Blume–Capel model on the trellis lattice, with J₁, J₂, J₂′, J₄ and D

The infinite trellis lattice has sites (0,0), (0,1), repeated with periods (2,0) and (1,2), with metric R² = x² + 3y². Each site has a spin S = 0 or ±1, and H = Σ J SᵢSⱼ + Σ D Sᵢ², counting each pair once, with couplings labelled by symmetry class.

class | R² | example | pairs per site
1 | 3 | (0,0) to (0,1) | 1/2
2 | 4 | (1,−1) to (0,0) | 1
2′ | 4 | (0,0) to (2,0) | 1
4 | 12 | (3,−1) to (0,0) | 1

Bound the ground-state energy per site, E₀, for (J₁, J₂, J₂′, J₄, D) = (5, 5, 4, −1, 4), (5, −1, 1, 1, 1), (−8, −8, 2, 6, −1) and (6, 1, 3, −6, 1).

With spatial averages Q = ⟨S²⟩ and C = ⟨SᵢSⱼ⟩, the energy per site is E = (1/2)J₁C₁ + J₂C₂ + J₂′C₂′ + J₄C₄ + DQ. An inequality that holds in every state of a small cluster can be averaged over all the cluster's symmetry images. That makes it a linear constraint on these moments in any configuration, periodic or not. Below, a, b, c, … are the values on a cluster's sites, in order, and brackets give the classes of their pairs. Each step adds a constraint that the last optimum violates, and minimizes E again. The steps were picked from a wider search, with the final certificate known.

For (5, 5, 4, −1, 4), E = 4Q + (5/2)C₁ + 5C₂ + 4C₂′ − C₄. Term by term, E ≥ −25/2 at the moments (Q, C₁, C₂, C₂′, C₄) = (0, −1, −1, −1, 1).
On the pair a (3,−1), b (0,0) [in class 4], the integer N = b−a has ⟨N⟩ = 0 and ⟨N²⟩ = 2Q − 2C₄, so N(N−1) ≥ 0 gives L₁ = Q − C₄ ≥ 0. It was −1 at the last optimum; now linear programming gives E ≥ −23/2 at (0, −1, −1, −1, 0).
On (0,0), (2,0) [in class 2′], a² + b² + 2ab ≥ 0 in all 3² states, so L₂ = Q + C₂′ ≥ 0. It was −1; now E ≥ −17/2 at (1, −1, −1, −1, 1).
On the equilateral triangle a (1,−1), b (0,0), c (2,0) [ab, ac in class 2; bc in 2′], b² + c² + ab + ac + 2bc ≥ 0 in all 3³ states, so L₃ = Q + C₂ + C₂′ ≥ 0. It was −1; now E ≥ −9/2 at (1, −1, −1, 0, 1).
On the sites of L₃, ab + ac + bc ≥ −1 in all 3³ states, so L₄ = 1 + 2C₂ + C₂′ ≥ 0. It was −1; now E ≥ −7/2 at (0, −1, −1, 1, 0).
On (0,0), (0,1) [in class 1], a² + b² + 2ab ≥ 0 in all 3² states, so L₅ = Q + C₁ ≥ 0. It was −1, but (1, −1, 0, −1, 1) still reaches −7/2.
On (1,−1), (−2,0), (0,0) [ac in 2; bc in 2′; ab in 4], −ab − ac + bc ≥ −1 in all 3³ states, so L₆ = 1 − C₂ + C₂′ − C₄ ≥ 0. It was −1; now E ≥ −23/8 at (3/4, −3/4, −1/4, −1/2, 3/4).
On the sites of L₆, a² + b² − 2ab − ac + bc ≥ 0 in all 3³ states, so L₇ = 2Q − C₂ + C₂′ − 2C₄ ≥ 0. It was −1/4; now E ≥ −14/5 at (4/5, −4/5, −1/5, −3/5, 3/5).
The certificate is E + 14/5 = (9/10)L₃ + (12/5)L₄ + (5/2)L₅ + (2/5)L₆ + (3/10)L₇, in which no term is negative. From above, a search of periodic cells suggests S = 0 where 2x + 5y ≡ 0, 5 mod 10; S = −1 for 6, 7, 8, 9; otherwise S = +1 (10-site cell). Per cell SᵢSⱼ sums to −4 over 5, −2 over 10, −6 over 10 and 6 over 10 pairs, which matches the optimum, so E₀ = −14/5.
Relative to the ordering energy (a uniformly random configuration’s energy minus this one’s), 8/3 + 14/5 = 82/15, the gap went 177%, 159%, 104%, 31%, 13%, 13%, 1.4%, 0, and dropping one constraint reopens it to 2.4% (L₃), 31% (L₄), 13% (L₅), 3.7% (L₆) or 1.4% (L₇). For general couplings the multipliers are (8J₂′ + 12J₄ + 6D − 3J₁ − 4J₂)/10 on L₃, (J₁ + 3J₂ − J₂′ − 4J₄ − 2D)/5 on L₄, J₁/2 on L₅, (J₁ − 2J₂ + 4J₂′ + J₄ − 2D)/5 on L₆ and (2J₂ + 2D − J₁ − 4J₂′ − 6J₄)/10 on L₇. Varying J₂ alone, the proof holds for 7/2 ≤ J₂ ≤ 6. Below 7/2 the structure is beaten by S = −1 where 2x − y ≡ 0, 3 mod 8; otherwise S = +1 (4-site cell), with moments (1, −1, 0, −1, 0).

For (5, −1, 1, 1, 1), E = Q + (5/2)C₁ − C₂ + C₂′ + C₄. With L₁ to L₇, E ≥ −9/2 at (1, −1, 1, −1, −1).
On the sites of L₃, (2a−b−c)(2a−b−c−1) ≥ 0 gives L₈ = 3Q − 4C₂ + C₂′ ≥ 0. It was −2; now E ≥ −4 at (1, −1, 1/2, −1, −1).
On the sites of L₃, −ab − ac + bc ≥ −1 in all 3³ states, so L₉ = 1 − 2C₂ + C₂′ ≥ 0. It was −1; now E ≥ −7/2 at (1, −1, 0, −1, −1).
On the sites of L₆, ab + ac + bc ≥ −1 in all 3³ states, so L₁₀ = 1 + C₂ + C₂′ + C₄ ≥ 0. It was −1; now E ≥ −19/6 at (1, −1, 1/3, −1/3, −1).
The certificate is E + 19/6 = L₅ + (2/3)L₉ + (1/3)L₁₀ + (3/2)(1 + C₁) + (2/3)(1 + C₄). Take S = −1 where 2x + 3y ≡ 0, 1, 2 mod 6; otherwise S = +1 (6-site cell). Per cell SᵢSⱼ sums to −3 over 3, 2 over 6, −2 over 6 and −6 over 6 pairs, which matches the optimum, so E₀ = −19/6.
Relative to the ordering energy, 2/3 + 19/6 = 23/6, the gap went 35%, 22%, 8.7%, 0, and dropping one constraint reopens it to 12% (L₅), 14% (L₉) or 8.7% (L₁₀). As C₂′ = −1/3 + (1/3)L₉ + (2/3)L₁₀ − (2/3)(1 + C₄), any configuration within ε of E₀ has −1/3 − ε ≤ C₂′ ≤ −1/3 + 2ε.

For (−8, −8, 2, 6, −1), E = −Q − 4C₁ − 8C₂ + 2C₂′ + 6C₄. With L₁ to L₁₀, E ≥ −17 at (1, 1, 1, 1, −1).
On the sites of L₆, ab − ac − bc ≥ −1 in all 3³ states, so L₁₁ = 1 − C₂ − C₂′ + C₄ ≥ 0. It was −2; now E ≥ −43/3 at (1, 1, 1/3, −1/3, −1).
The certificate is E + 43/3 = (10/3)L₉ + (4/3)L₁₁ + (1 − Q) + 4(1 − C₁) + (14/3)(1 + C₄). Take S = −1 where x ≡ 0, 1, 2 mod 6; otherwise S = +1 (12-site cell). Per cell SᵢSⱼ sums to 6 over 6, 4 over 12, −4 over 12 and −12 over 12 pairs, which matches the optimum, so E₀ = −43/3.
Relative to the ordering energy, −2/3 + 43/3 = 41/3, the gap went 20%, 0, and dropping one constraint reopens it to 20% (L₉) or 20% (L₁₁). The simpler choice of S = −1 where 2x − y ≡ 0, 7 mod 8; otherwise S = +1 (4-site cell) has moments (1, 1, 0, −1, 0), so the certificate's nonzero terms are L₁₁ = 2 and 1 + C₄ = 1, and it lies (4/3)·2 + (14/3)·1 = 22/3 above the lower bound.

For (6, 1, 3, −6, 1), E = Q + 3C₁ + C₂ + 3C₂′ − 6C₄. With L₁ to L₁₁, E ≥ −28/3 at (1, −1, −1/3, −1/3, 1).
The certificate is E + 28/3 = L₁ + (4/3)L₄ + (5/3)L₆ + 3(1 + C₁) + (10/3)(1 − C₄). Take S = −1 where x + 3y ≡ 0, 1, 2 mod 6; otherwise S = +1 (12-site cell). Per cell SᵢSⱼ sums to −6 over 6, −4 over 12, −4 over 12 and 12 over 12 pairs, which matches the optimum, so E₀ = −28/3.
Relative to the ordering energy, 2/3 + 28/3 = 10, dropping one constraint reopens the gap to 6.7% (L₄). Dropping just L₁ or L₆ costs nothing. For general couplings the multipliers are D on L₁, (J₂ + J₂′)/3 on L₄, (2J₂′ − J₂)/3 on L₆, J₁/2 on (1 + C₁) and (J₂ − 2J₂′ − 3J₄ − 3D)/3 on (1 − C₄). Varying J₂′ alone, the proof holds for 1/2 ≤ J₂′ ≤ 8.

The searches whose results were kept took 0.08 s, with candidate clusters and inequalities already listed.